Cutting planes from counting electrons and coupling spins: 7 electrons in 6 orbitals of AsO at 2.10 Å

AsO, with its nuclei 2.10 Å apart along z. We keep 7 electrons in 6 localized ROHF/def2-TZVP orbitals of the doublet, and freeze the other 34. Filled in the mean field: 1 = px(O), 2 = πy(As–O), 3 = σ(As–O). Half filled: 4 = px(As). Empty: 5 = πy*(As–O), 6 = σ*(As–O).

H = Σ h_pq E_pq + ½ Σ (pq|rs)(E_pq E_rs − δ_qr E_ps), where E_pq = a_p†a_q + b_p†b_q, and a and b annihilate up and down electrons. Our bounds are for this finite model, defined by these rounded integrals, with h_pq = h_qp, (pq|rs) = (qp|rs) = (rs|pq) and all others zero. All energies are in millihartree.
h11 = −3480, h22 = −3318, h33 = −3241, h44 = −1971, h55 = −2165, h66 = −2849, h14 = 283, h25 = 530, h36 = 728
(11|11) = 700, (11|22) = 588, (11|33) = 490, (11|44) = 250, (11|55) = 298, (11|66) = 499, (22|22) = 602, (22|33) = 472, (22|44) = 251, (22|55) = 315, (22|66) = 474, (33|33) = 530, (33|44) = 311, (33|55) = 337, (33|66) = 480, (44|44) = 393, (44|55) = 332, (44|66) = 301, (55|55) = 363, (55|66) = 329, (66|66) = 479
(12|12) = 30, (13|13) = 29, (14|14) = 30, (15|15) = 6, (16|16) = 23, (23|23) = 31, (24|24) = 4, (25|25) = 85, (26|26) = 22, (34|34) = 10, (35|35) = 12, (36|36) = 156, (45|45) = 20, (46|46) = 14, (56|56) = 17
(11|14) = −100, (11|25) = −150, (11|36) = −193, (22|14) = −74, (22|25) = −148, (22|36) = −165, (33|14) = −33, (33|25) = −62, (33|36) = −90, (44|14) = 29, (44|25) = 34, (44|36) = 50, (55|14) = 6, (55|25) = 16, (55|36) = 17, (66|14) = −43, (66|25) = −77, (66|36) = −115
(12|15) = −12, (12|24) = −5, (12|45) = 5, (13|16) = −18, (13|34) = 3, (13|46) = 11, (14|25) = 42, (14|36) = 56, (15|24) = 4, (15|45) = 2, (16|34) = 7, (16|46) = −2, (23|26) = −14, (23|35) = 1, (23|56) = 18, (24|45) = 6, (25|36) = 95, (26|35) = 12, (26|56) = −3, (34|46) = 10, (35|56) = 8

How far can a lower bound on the energy E of the lowest doublet be raised by linear inequalities that can be derived by hand, with no new matrix conditions? The variational 2-RDM (two-electron reduced density matrix) lower bound, or bootstrap, is a semidefinite program. Its unknowns are the one- and two-body moments (expectation values), and it minimizes ⟨H⟩ under conditions that the true state meets. The moments that it finds, the minimizer, need not be those of any state. They can be taken real, and averaged over spin rotations and the changes of orbitals' signs that leave H unchanged. For an open shell, averaging over rotations makes the program smaller but the bound weaker. We start with the sum rules ⟨N⟩ = 7, ⟨E_pq N⟩ = 7⟨E_pq⟩ and ⟨S²⟩ = ¾, and with ⟨O†O⟩ ≥ 0 for every O that removes two electrons (the P condition), adds two (Q) or moves one (G). At each step we try several further conditions, and keep the cheapest that gains at least two thirds as much as the best.

For orbital 1, say, α1 = a1†a1, β1 = b1†b1, α1′ = 1 − α1, n1 = E11, m1 = 2 − n1, q1 = n1 − 1, S1 is its spin, and z1, s1 and d1 project on zero, single and double occupation. A configuration lists the number of electrons in each orbital. The upper bound comes from a trial state, here the lowest doublet eigenvector, at −12731.766. Its main configurations, with their weights rounded down, are 222100 64.3%, 212110 17.6%, 211111 6.5%, 202120 4.8%, 221101 1.8%, 220102 1.0%. Numbers are computed in floating point unless they are called proved. Proved bounds are rounded outwards. Unproved energies and gains can be off by 1 in their last digit, as we round them so that they add up. Working uses the printed numbers, an expectation value given without working uses the unrounded moments, and a 0 may be a small number rounded.

Step 1. P, Q and G give −12748.091, which leaves a gap of 16.325. We show a few of the moments, rounded, in units of 10⁻³. We mostly pick ones that differ a lot from the trial state's, or that a test below depends on.
moment | meaning | trial state | minimizer
d5 | πy*(As–O) doubly occupied | 57 | 48
d6 | σ*(As–O) doubly occupied | 16 | 33
m1 | holes in px(O) | 29 | 146
m2 | holes in πy(As–O) | 367 | 297
S1·S4 | spin correlation of px(O) and px(As) | 0 | −69
S5·S6 | spin correlation of πy*(As–O) and σ*(As–O) | −23 | −44
E41 | an electron from px(O) to px(As) | 29 | 144
Against the trial state, the minimizer changes the terms of H that move no electrons by +15.64. Among the others, it saves most on moving an electron from px(O) to px(As) (−12.55), then two electrons from px(O) and σ(As–O) to px(As) and σ*(As–O) (−11.90), then an electron from σ(As–O) to σ*(As–O) (−7.44).

To find the numbered tests, we scan thousands of simple inequalities at the minimizer, and pick a few that it breaks, favouring short ones with a large estimated gain.

(1) While σ*(As–O) holds one electron, the other orbitals have spin 0 or 1, to make ½ in all. Then S6·S = ½(S² + S6² − (S − S6)²) is ¾ or −¼. So S6·S ≥ −¼ s6.
⟨S6·S⟩ = ⟨¾ s6 + S1·S6 + S2·S6 + S3·S6 + S4·S6 + S5·S6⟩ = ¾(92) + 5 + 16 + (−66) + (−27) + (−44) = −47
⟨¼ s6 + S6·S⟩ = ¼(92) + (−47) = −24, which is impossible. The trial state gives 13. Mixing in 24/37 ≈ 65% of the trial state would repair it, so alone it can close at most that much of the gap.

(2) X = n5 − m2, the electrons in πy(As–O) and πy*(As–O) less 2, takes integer values, so X² ≥ X.
⟨X⟩ = ⟨n5 − m2⟩ = 518 − 297 = 221
⟨X²⟩ = ⟨m2 + n5 + 2 z2 + 2 d5 − 2 m2n5⟩ = 297 + 518 + 2(52) + 2(48) − 2(445) = 125
⟨½X(X − 1)⟩ = ½(125) − ½(221) = −48, which is impossible. The trial state gives 3.8.

(3) W = 2 S3·S6 + S5·S6 vanishes unless σ*(As–O) has an unpaired electron. If only orbital 3 has one too, W ≥ −3/2, and if only 5 has, W ≥ −¾. If both have, W is ¾ in the quartet and −¾ ± ½√3 in the doublets. So, rounding down, W ≥ −(13/8) s6.
⟨(13/8) s6 + 2 S3·S6 + S5·S6⟩ = (13/8)(92) + 2(−66) + (−44) = −26.5, which is impossible. The trial state gives 13. So alone it can close at most 26.5/39.5 ≈ 67% of the gap.

A condition's cost is its number of Lagrange multipliers: one for an equation or inequality, and r(r + 1)/2 for each spin block with r rows, which makes 2034 for P, Q and G. Its gain is the rise in the bound when we add it and solve again.
condition | cost | gain
(1) alone | 1 | 0.290
(2) alone | 1 | 0.967
(3) alone | 1 | 0.344
(1) for every choice of orbitals | 6 | 0.454
(2) for every choice of orbitals | 15 | 1.191
(3) for every choice of orbitals | 120 | 0.349
We keep (2) alone, and the gap falls to 15.358.

Step 2.
moment | meaning | trial state | minimizer
d6 | σ*(As–O) doubly occupied | 16 | 33
m2 | holes in πy(As–O) | 367 | 293
q4 | excess electrons in px(As) | 26 | −97
S1·S4 | spin correlation of px(O) and px(As) | 0 | −86
E41E63 | electrons from px(O) to px(As) and from σ(As–O) to σ*(As–O) | −95 | −209

(4) Let T = S3 + S6, the spin of σ(As–O) and σ*(As–O), and R = S − T. They must couple to spin ½, so T·S = ½(S² + T² − R²) is 0 if T² = 0, and otherwise has these ranges: T² = ¾, −¼ to ¾; T² = 2, −½ to 1. So T² + 3 T·S ≥ 0.
⟨T²⟩ = ⟨¾ s3 + ¾ s6 + 2 S3·S6⟩ = ¾(105) + ¾(92) + 2(−67) = 13.75
⟨T·R⟩ = ⟨S1·S3 + S2·S3 + S3·S4 + S3·S5 + S1·S6 + S2·S6 + S4·S6 + S5·S6⟩ = −16 + (−32) + 18 + 20 + 8 + 12 + (−28) + (−37) = −55
With T·S = T² + T·R, ⟨T² + 3 T·S⟩ = ⟨4 T² + 3 T·R⟩ = 4(13.75) + 3(−55) = −110, which is impossible. The trial state gives 32. So alone it can close at most 110/142 ≈ 77% of the gap.

(5) The spin of σ*(As–O) can't pair fully with σ(As–O) and πy*(As–O) at once. They have spin j ≤ 1, and its product with a spin ½ is at least −(j + 1)/2. So S6·(S3 + S5) ≥ −s6.
⟨s6 + S3·S6 + S5·S6⟩ = 92 + (−67) + (−37) = −12, which is impossible. The trial state gives 13.2. So alone it can close at most 12/25.2 ≈ 48% of the gap.

(6) X = α5 + α6 − α2′ − α3′ takes integer values, so X(X − 1) ≥ 0.
⟨½X(X − 1)⟩ = ⟨α2′ + α3′ + α2′α3′ − α2′α5 − α2′α6 − α3′α5 − α3′α6 + α5α6⟩ = 146 + 72 + 7 − 146 − 19 − 24 − 72 + 22 = −14, which is impossible. The trial state gives 15.7. So alone it can close at most 14/29.7 ≈ 47% of the gap.

A triangle inequality says that the probabilities of an occupation pattern on three spin orbitals and of its opposite have a nonnegative sum.
condition | cost | gain
(4) alone | 1 | 0.394
(5) alone | 1 | 0.146
(6) alone | 1 | 0.410
(1) for every choice of orbitals | 6 | 0.202
(4) for every choice of orbitals | 15 | 0.403
(5) for every choice of orbitals | 60 | 0.146
(3) for every choice of orbitals | 120 | 0.199
all triangle inequalities | 440 | 0.421
We keep (6) alone, and the gap falls to 14.948.

Step 3.
moment | meaning | trial state | minimizer
q4 | excess electrons in px(As) | 26 | −82
z3 | σ(As–O) empty | 14 | 19
m3n6 | holes in σ(As–O) times electrons in σ*(As–O) | 154 | 199
S1·S4 | spin correlation of px(O) and px(As) | 0 | −75
E41E63 | electrons from px(O) to px(As) and from σ(As–O) to σ*(As–O) | −95 | −199

(7) X = n6 − m3, the electrons in σ(As–O) and σ*(As–O) less 2, takes integer values, so X² ≥ X.
⟨X⟩ = ⟨n6 − m3⟩ = 158 − 145 = 13
⟨X²⟩ = ⟨m3 + n6 + 2 z3 + 2 d6 − 2 m3n6⟩ = 145 + 158 + 2(19) + 2(32) − 2(199) = 7
⟨½X(X − 1)⟩ = ½(7) − ½(13) = −3, which is impossible. The trial state gives 1.7. So alone it can close at most 3/4.7 ≈ 64% of the gap.

(8) X = α1′ + α2′ + α3′ − α6 takes integer values, so X(X − 1) ≥ 0.
⟨½X(X − 1)⟩ = ⟨α6 + α1′α2′ + α1′α3′ − α1′α6 + α2′α3′ − α2′α6 − α3′α6⟩ = 79 + 3 + 3 − 11 + 7 − 20 − 72 = −11, which is impossible. The trial state gives 3. So alone it can close at most 11/14 ≈ 79% of the gap.

condition | cost | gain
(7) alone | 1 | 0.057
(8) alone | 1 | 0.369
(7) for every choice of orbitals | 15 | 0.126
(4) for every choice of orbitals | 15 | 0.213
all triangle inequalities | 440 | 0.241
We keep (8) alone, and the gap falls to 14.579.

Step 4.
moment | meaning | trial state | minimizer
q4 | excess electrons in px(As) | 26 | −83
z3 | σ(As–O) empty | 14 | 19
S1·S4 | spin correlation of px(O) and px(As) | 0 | −79
S3·S5 | spin correlation of σ(As–O) and πy*(As–O) | 15 | 30
E41 | an electron from px(O) to px(As) | 29 | 129
Against the trial state, the minimizer changes the terms of H that move no electrons by +18.86. Among the others, it saves most on moving an electron from px(O) to px(As) (−11.43), then two electrons from px(O) and σ(As–O) to px(As) and σ*(As–O) (−11.32), then an electron from σ(As–O) to σ*(As–O) (−10.21).

(9) W = 3 S3·S6 − 5 S3·S5 vanishes unless σ(As–O) has an unpaired electron. If only orbital 6 has one too, W ≥ −9/4, and if only 5 has, W ≥ −5/4. If both have, W is −½ in the quartet and −3 or 4 in the doublets. So W ≥ −3 s3.
⟨3 s3 + 3 S3·S6 − 5 S3·S5⟩ = 3(106) + 3(−67) − 5(30) = −33, which is impossible. The trial state gives 35. So alone it can close at most 33/68 ≈ 49% of the gap.

(10) X = m1 − q4, or 3 less the electrons in px(O) and px(As), takes integer values, so X² ≥ X.
⟨X⟩ = ⟨m1 − q4⟩ = 129 − (−83) = 212
⟨X²⟩ = ⟨1 + m1 + 2 z1 − s4 − 2 m1q4⟩ = 1000 + 129 + 2(7) − 905 − 2(24) = 190
⟨½X(X − 1)⟩ = ½(190) − ½(212) = −11, which is impossible. The trial state gives 1.7.

condition | cost | gain
(9) alone | 1 | 0.037
(10) alone | 1 | 0.055
(10) for every choice of orbitals | 15 | 0.211
(4) for every choice of orbitals | 15 | 0.071
(9) for every choice of orbitals | 120 | 0.037
all triangle inequalities | 440 | 0.071
We keep (10) for every choice of orbitals, and the gap falls to 14.368.

Step 5.
moment | meaning | trial state | minimizer
d6 | σ*(As–O) doubly occupied | 16 | 31
q4 | excess electrons in px(As) | 26 | −78
S1·S4 | spin correlation of px(O) and px(As) | 0 | −79
S3·S6 | spin correlation of σ(As–O) and σ*(As–O) | −61 | −69
E41 | an electron from px(O) to px(As) | 29 | 127

(11) W = 5 S3·S6 − 3 S2·S6 vanishes unless σ*(As–O) has an unpaired electron. If only orbital 3 has one too, W ≥ −15/4, and if only 2 has, W ≥ −¾. If both have, W is ½ in the quartet and −4 or 3 in the doublets. So W ≥ −4 s6.
⟨4 s6 + 5 S3·S6 − 3 S2·S6⟩ = 4(93) + 5(−69) − 3(17) = −24, which is impossible. The trial state gives 38. So alone it can close at most 24/62 ≈ 39% of the gap.

condition | cost | gain
(11) alone | 1 | 0.075
(4) for every choice of orbitals | 15 | 0.179
(11) for every choice of orbitals | 120 | 0.078
all triangle inequalities | 440 | 0.040
We keep (4) for every choice of orbitals, and the gap falls to 14.189.

Erdahl's T1 condition is ⟨O†O + OO†⟩ ≥ 0 for any sum O of products of three annihilators. The three-body terms cancel. T2 is like T1, but for products of a creator followed by two annihilators. T2′ extends T2 by letting each of its two squares add its own single annihilators, on any of the same orbitals, to O.
These five additions cost 33, and close 13% of the gap. Leaving out each addition in turn would lose 0.000, 0.174, 0.392, 0.319 and 0.179. So (2) could now be dropped. For comparison, P, Q and G would leave 9.976 with all of T1 at a cost of 2695, or 3.342 with all of T2′ at a cost of 30201. On top of all of T2′, our inequalities would still gain 0.044, so it doesn't imply them all.

For the member of the multiplet with Sz = S, which S₊ annihilates, instead of the average over rotations, P, Q and G alone would cost 5772 and leave an energy gap of 9.844.

For the conditions that we kept, the Lagrange multipliers write H as a constant plus terms with nonnegative expectation values (a sum-of-squares certificate, too long to print). Rounding them and the trial state, checking in exact arithmetic and rounding the result outwards proves −12745.956 ≤ E ≤ −12731.765.
Evaluating the certificate in the trial state shows where the remaining gap is, rounded so as to add up: 0.864 in P, 2.861 in Q, 9.498 in G, 0.039 in (2), 0.439 in (6), 0.193 in (8), 0.138 in (10) for every choice of orbitals and 0.157 in (4) for every choice of orbitals.